Anticommutation bounds for the Kitaev–Heisenberg model on a triangle with a dangling site on each vertex

With Pauli matrices X, Y, Z on 6 sites, H is the sum of
−YᵢYⱼ − ZᵢZⱼ on i–j = 1–2, 3–6
−XᵢXⱼ − ZᵢZⱼ on i–j = 1–3, 2–5
−XᵢXⱼ − YᵢYⱼ on i–j = 1–4, 2–3
Bound its lowest eigenvalue E₀.

Bounds, including those on the stars' eigenvalues, are rounded outwards (lower ones down, upper ones up). Percentages come from the printed bounds.

The 12 terms alone give E₀ ≥ −12×1 = −12. If strings P anticommute in pairs, (Σ cP)² = Σ c². Split H into such groups, and add up their minima:
  −Y₁Y₂ − Z₂Z₅ − X₂X₃ ≥ −√3
  −Z₁Z₂ − X₁X₃ − Y₁Y₄ ≥ −√3
  −Y₃Y₆ − Z₁Z₃ ≥ −√2
  −Z₃Z₆ − Y₂Y₃ ≥ −√2
  −X₂X₅ ≥ −1
  −X₁X₄ ≥ −1
So E₀ ≥ −2×√3 − 2×√2 − 2×1 ≥ −8.293.

Halving some terms between two groups does better:
  −0.5Y₁Y₂ − 0.5Z₁Z₃ − X₁X₄ ≥ −√1.5
  −0.5Y₁Y₂ − Z₂Z₅ − 0.5X₂X₃ ≥ −√1.5
  −0.5Z₁Z₂ − 0.5X₁X₃ − Y₁Y₄ ≥ −√1.5
  −0.5Z₁Z₂ − X₂X₅ − 0.5Y₂Y₃ ≥ −√1.5
  −Y₃Y₆ − 0.5Z₁Z₃ − 0.5X₂X₃ ≥ −√1.5
  −Z₃Z₆ − 0.5X₁X₃ − 0.5Y₂Y₃ ≥ −√1.5
So E₀ ≥ −6×√1.5 ≥ −7.349.

Or split H into stars, each with half of each of one site's bonds. Their lowest eigenvalues are at least −1.708 for {1,2,3} and −1 for {4,5,6}, so E₀ ≥ −8.124.

From above, take a stabilizer state with Y₃Y₆ = Z₃Z₆ = X₂X₅ = Z₂Z₅ = X₁X₄ = Y₁Y₄ = +1. The other 6 terms average 0, as each anticommutes with one of these (Y₁Y₂ with X₂X₅, Z₁Z₂ with X₂X₅, X₁X₃ with Y₃Y₆, Z₁Z₃ with Y₃Y₆, X₂X₃ with Y₃Y₆, Y₂Y₃ with Z₃Z₆). So E₀ ≤ −6×1 = −6.

Diagonalization certifies −6.87299 ≤ E₀ ≤ −6.87298. Relative to that upper bound, the groups are 6.9% off, the stars 18% and the stabilizer state 13%. A moment bound minimizes ⟨H⟩ requiring only ⟨O†O⟩ ≥ 0, for O in the span of 1 and:
  the 18 single Paulis (45 moments after symmetry): no gain over −12
  the 12 terms, knowing only which anticommute (Lovász): E₀ ≥ −7.349, 6.9% off
  the terms, with their true products (48 moments): E₀ ≥ −6.929, 0.82% off
  + all strings on a site or bond (171 moments): E₀ ≥ −6.899, 0.38% off
  + products of touching terms (219 moments): E₀ ≥ −6.87299, <0.001% off
  + products of any two terms (275 moments, 0.1 s): E₀ ≥ −6.87299, <0.001% off

Uncertified means of each type of term:
term | Lovász | last relaxation | a ground state
YY on 1–2, 3–6 | 0.612 | 0.573 | 0.573
ZZ on 1–2, 3–6 | 0.612 | 0.573 | 0.573
XX on 1–3, 2–5 | 0.612 | 0.573 | 0.573
ZZ on 1–3, 2–5 | 0.612 | 0.573 | 0.573
XX on 1–4, 2–3 | 0.612 | 0.573 | 0.573
YY on 1–4, 2–3 | 0.612 | 0.573 | 0.573